A lower bound from overlapping impurity models for a C₂₀H₁₄ dianion with four hexagons in the Hubbard model

The neutral parent is C₂₀H₁₄, with the SMILES C=C1C=CC(=C)C2=CC3=CC4=CC=CC=C4C=C3C=C12. Its 20 carbons, numbered in that order, have one π orbital each, and the 23 bonds are 1–2–3–4–5–6, 7–8–…–20, 2–20, 5–7, 7–20, 9–18 and 11–16. The Hamiltonian is H = −t Σ hᵢⱼ + U Σ nᵢ↑nᵢ↓, where hᵢⱼ = Σσ (c†ᵢσ cⱼσ + h.c.) hops along a bond. Here t = 1 and U = 1.5, so energies are in units of t.

We bound E₀, the lowest energy of this finite lattice model with 22 π electrons, by writing H as small impurity models plus free electrons.

Bounds are rounded outwards (lower ones down, upper ones up). Gaps and their percentages come from the printed numbers.

The Hückel levels are ±2.497, ±2.256, ±1.833, ±1.615, ±1.353, ±1.313, ±1, ±0.927, ±0.384 and ±0.379, so 22 free electrons close a shell below a gap of 0.005. The best determinant found, with Sᶻ = 1, gives −17.412 and a matrix-product state of bond dimension 320 gives E₀ ≤ −18.036. The difference, 0.624, serves as the correlation energy.

Let P be the spin-summed density matrix of free electrons at a temperature τ. For τ = 0.5, the best of seven tried for single atoms, the chemical potential is 0.29 and the occupations, each rounded from its full value, are 1.99 (×2), 1.97, 1.96, 1.93, 1.92, 1.86, 1.84, 1.59, 1.58, 0.91 (×2), 0.44, 0.39, 0.23, 0.21, 0.13, 0.09, 0.04 and 0.02. In P, atom i is tied to just one other orbital, its bath fᵢ ∝ Σ Pᵢⱼcⱼ over j ≠ i. Since 1.5n↑n↓ = 0.75(n − 1)² + 0.75(n − 1), we take from H, for each atom, the two-orbital piece 0.75(nᵢ − 1)² − vΣσ(c†ᵢσfᵢσ + h.c.) + a(nᵢ − 1) + b(Σσ f†ᵢσfᵢσ − 1), with fᵢ normalized. What remains has no interaction, and the lowest energies of all the parts add up to a lower bound, although the fᵢ overlap. A piece's lowest energy is taken over all electron numbers. Below, fᵢ is row i of 100P, rounded and without its smallest entries, for the first of the equivalent atoms; v, a and b are tuned; and the slack is the piece's mean in the symmetry-averaged trial state less its bound.

atoms | fᵢ ∝ | v | a | b | energy ≥ | slack
1, 6 | 57c₂ − 8c₄ − 8c₁₉ − 7c₃ − 5c₇ − 5c₂₀ + 3c₅ + 3c₆ | 0.28 | −0.61 | −0.18 | −0.3425 | 0.079
2, 5 | 57c₁ + 49c₃ + 43c₂₀ − 10c₅ − 5c₁₈ − 4c₄ − 4c₁₉ + 3c₆ − 3c₈ | 0.56 | −0.5 | −0.41 | −0.8079 | 0.046
3, 4 | 58c₄ + 49c₂ − 12c₇ − 8c₆ − 7c₁ − 6c₁₉ − 4c₅ + 3c₉ | 0.39 | −0.46 | −0.31 | −0.5021 | 0.068
7, 20 | 52c₈ + 47c₂₀ + 43c₅ − 12c₃ − 12c₁₈ − 6c₁₀ − 5c₁ − 5c₆ − 3c₉ + 3c₁₆ − 3c₁₉ | 0.5 | −0.57 | −0.42 | −0.7031 | 0.063
8, 19 | 52c₇ + 51c₉ − 14c₁₉ − 8c₆ − 6c₄ − 6c₁₀ − 6c₁₁ − 4c₅ − 4c₁₇ − 3c₂ − 3c₂₀ | 0.4 | −0.57 | −0.3 | −0.5265 | 0.066
9, 18 | 51c₈ + 51c₁₀ + 45c₁₈ − 12c₂₀ − 11c₁₆ − 6c₁₂ − 5c₅ + 3c₃ − 3c₇ − 3c₁₁ + 3c₁₄ | 0.57 | −0.52 | −0.34 | −0.8322 | 0.047
10, 17 | 51c₉ + 51c₁₁ − 14c₁₇ − 7c₁₃ − 6c₇ − 6c₈ − 6c₁₂ − 4c₁₅ − 4c₁₉ + 3c₁₄ − 3c₁₆ | 0.36 | −0.6 | −0.25 | −0.4652 | 0.076
11, 16 | 51c₁₀ + 50c₁₂ + 45c₁₆ − 14c₁₄ − 11c₁₈ − 6c₈ − 3c₉ − 3c₁₃ − 3c₁₇ + 3c₂₀ | 0.57 | −0.4 | −0.27 | −0.8288 | 0.045
12, 15 | 57c₁₃ + 50c₁₁ − 15c₁₅ − 6c₉ − 6c₁₀ − 5c₁₄ − 4c₁₇ | 0.42 | −0.53 | −0.33 | −0.5571 | 0.066
13, 14 | 57c₁₂ + 56c₁₄ − 14c₁₆ − 7c₁₀ − 5c₁₅ − 3c₁₁ + 3c₁₇ + 3c₁₈ | 0.45 | −0.48 | −0.37 | −0.6028 | 0.048

The 20 pieces add up to at least −12.3364. H's one-body matrix less theirs has eigenvalues e = −0.559, −0.274, 0.164, 0.271, 0.420, 0.476, 0.667, 0.690, 0.738, 0.740, 0.742, 0.744, 0.884, 0.951, 1.263, 1.265, 1.535, 1.701, 2.054 and 2.366, and the remainder is Σ e(n − 1) over those orbitals, plus (U/2)(22 − 20) = 1.5. With 22 electrons Σ e(n − 1) is at least −8.689, so E₀ ≥ 1.5 − 8.689 − 12.3364 = −19.5254. The 20 pieces' slacks add up to 1.208, which is 81% of the 1.4894 between this and the upper bound.

With P unrounded, τ sets how far the baths reach. A piece can also be a bond with its baths (orthogonalized to it and each other), any one-body terms and tuned shares of U. Each bound is found and verified in about 0.3 s for atoms and 1.4 s for bonds, and gaps are shares of the correlation energy.

τ | neighbours' share of Σ Pᵢⱼ², i ≠ j | E₀ ≥ from 20 atoms | gap | E₀ ≥ from 23 bonds | gap
0.1 | 87% | −19.564 | 245% | −18.822 | 126%
0.2 | 88% | −19.535 | 240% | −18.789 | 121%
0.3 | 91% | −19.487 | 233% | −18.747 | 114%
0.5 | 95% | −19.466 | 229% | −18.728 | 111%
0.7 | 97% | −19.578 | 247% | −18.768 | 117%
1 | 99% | −19.780 | 279% | −18.847 | 130%
2 | 99.8% | −20.030 | 320% | −18.978 | 151%

Without baths, the bounds and gaps are −23.358 (853%) for atoms, −21.940 (626%) for bonds, −20.482 (392%) for triples and −19.492 (233%) for connected sets of four. At best, −18.728 ≤ E₀ ≤ −18.036. At other U, the best of those temperatures give:

U | best determinant | E₀ ≤ | τ | E₀ ≥ from atoms | gap | τ | E₀ ≥ from bonds | gap
1 | −20.376 | −20.647 | 0.3 | −21.585 | 346% | 0.3 | −21.105 | 169%
2 | −14.472 | −15.565 | 0.5 | −17.480 | 175% | 0.5 | −16.499 | 85%
4 | −4.180 | −7.067 | 1 | −10.659 | 124% | 1 | −8.770 | 59%
8 | 8.299 | 5.361 | 2 | 0.069 | 180% | 2 | 2.659 | 92%